The first gap of a non-separable three-dimensional optical lattice, without searching the zone

An atom in the infinite continuum has H = −(∂x² + 2∂y² + 2∂z²) + V, of period 2π in each coordinate, with

V = −1.5 C₁ − 1.5 C₂ − 1.5 C₃ − 1.5 C₄ − C₅ + 0.5 C₆
C₁ = cos x
C₂ = cos y
C₃ = cos z
C₄ = cos y cos z
C₅ = cos x cos y cos z
C₆ = cos 2x cos 2z

All quantities are dimensionless, and Eₙ(k) is the nth Bloch level. Bound Δ = min E₂(k) − max E₁(k).

Bounds are rounded outwards (lower ones down, upper ones up). Percentages and bounds on Δ come from the printed numbers.

First compare with separable potentials. For factors in [−1, 1], a product falls short of 1 by at most the sum of their shortfalls, and is at most the mean of their squares. Both bounds are exact at the origin:

−1 + cos y + cos z ≤ C₄ ≤ 1/2 + (1/4) cos 2y + (1/4) cos 2z
−2 + cos x + cos y + cos z ≤ C₅ ≤ 1/2 + (1/6) cos 2x + (1/6) cos 2y + (1/6) cos 2z
−1 + cos 2x + cos 2z ≤ C₆ ≤ 1/2 + (1/4) cos 4x + (1/4) cos 4z
V ≥ V₋ = −1.75 − 1.5 cos x + (1/3) cos 2x − 1.5 cos y − (13/24) cos 2y − 1.5 cos z − (1/24) cos 2z
V ≤ V₊ = 3.75 − 2.5 cos x + 0.125 cos 4x − 4 cos y − 4 cos z + 0.125 cos 4z

Their bands are sums of one-dimensional bands, whose edges are periodic or antiperiodic levels. Leaving out the constants:

axis | V₋: band 1 starts above | V₋: band 2 starts above | V₊: band 1 ends below
x | −0.635 | 0.507 | −1.445
y | −0.559 | 1.168 | −2.129
z | −0.474 | 1.091 | −2.127

So E₁ ≤ 3.75 − 1.445 − 2.129 − 2.127 = −1.951 and, exciting along x, E₂ ≥ −1.75 + 0.507 − 0.559 − 0.474 = −2.276. These bounds overlap, so they don't decide whether there is a gap.

Next put walls at x, y, z = ±π. Every Bloch state is allowed by free (Neumann) walls, and every state within hard (Dirichlet) walls obeys any Bloch condition. So at all k, E₂ is at least the second free level N₂, and E₁ at most the first hard level D₁. The box's states separate by parity. Term by term V ≥ −(1.5×1 + 1.5×1 + 1.5×1 + 1.5×1 + 1×1 + 0.5×1) = −7.5, and subdividing the cell proves V ≥ v = −6.51.

The factor cosⁿ(x/2) vanishes on the walls, and has ⟨−∂x²⟩ = n²/(8n − 4) and ⟨cos hx⟩ = n!²/[(n − h)!(n + h)!]. The product with n = 3, 3 and 3 has kinetic energy 9/20 + 9/10 + 9/10, and ⟨C₁⟩ = 3/4, ⟨C₂⟩ = 3/4, ⟨C₃⟩ = 3/4, ⟨C₄⟩ = 9/16, ⟨C₅⟩ = 27/64 and ⟨C₆⟩ = 9/100. So D₁ ≤ −2.345, which with the bound from V₋ gives Δ ≥ 0.069.

N₂ is the least of the second all-even free level and the other parities' lowest ones.

In large bases of sines and cosines, Ritz's method and a Schur complement, with V ≥ −6.51 on the omitted functions, give:

walls | first function | its energy | lowest level | second level
free | 1 | 0 | [−2.510, −2.509] | [0.167, 0.168]
free | sin(z/2) | 1.25 | [−0.053, −0.052] | –
free | sin(y/2) | 1.25 | [0.001, 0.002] | –
free | sin(x/2) | 1 | [−0.96348, −0.96347] | –
free | sin(y/2) sin(z/2) | 2.125 | [1.134, 1.135] | –
free | sin(x/2) sin(z/2) | 2.25 | [1.382, 1.383] | –
free | sin(x/2) sin(y/2) | 2.25 | [1.318, 1.319] | –
free | sin(x/2) sin(y/2) sin(z/2) | 3.25 | [2.623, 2.624] | –
hard | cos(x/2) cos(y/2) cos(z/2) | −1.5 | [−2.44804, −2.44803] | –

So N₂ ≥ −0.96348, from the sin(x/2) level, D₁ ≤ −2.44803, and Δ ≥ 1.48455. Conversely, E₂ ≤ −0.96347 at k = (1/2, 0, 0) and E₁ ≥ −2.44804 at (1/2, 1/2, 1/2), so Δ ≤ 1.48457. Reflected in the walls, a box's states are Bloch states, and here the walls lose nothing within the precision. Smaller bases, with at least one function for each level, fall short of that upper bound on Δ as follows.

kinetic energy up to | free functions | N₂ ≥ | D₁ ≤ | Δ ≥ | relative shortfall | time
1 | 9 | −5.20 | −1.49 | −3.71 | 350% | 34 ms
2.5 | 19 | −3.95 | −1.49 | −2.46 | 266% | 0.1 s
5 | 45 | −1.93 | −1.74 | −0.19 | 113% | 35 ms
10 | 102 | −1.08 | −2.41 | 1.33 | 10% | 41 ms
20 | 251 | −0.9643 | −2.4476 | 1.4833 | 0.086% | 52 ms
40 | 652 | −0.96348 | −2.44803 | 1.48455 | 0.0013% | 0.1 s

Moving one pair of walls to 0 and 2π gives N₂ ≥ −2.504 and D₁ ≤ −0.891 for x; N₂ ≥ −2.481 and D₁ ≤ 0.177 for y; N₂ ≥ −2.48 and D₁ ≤ 0.109 for z. Each of these fails to separate the bands.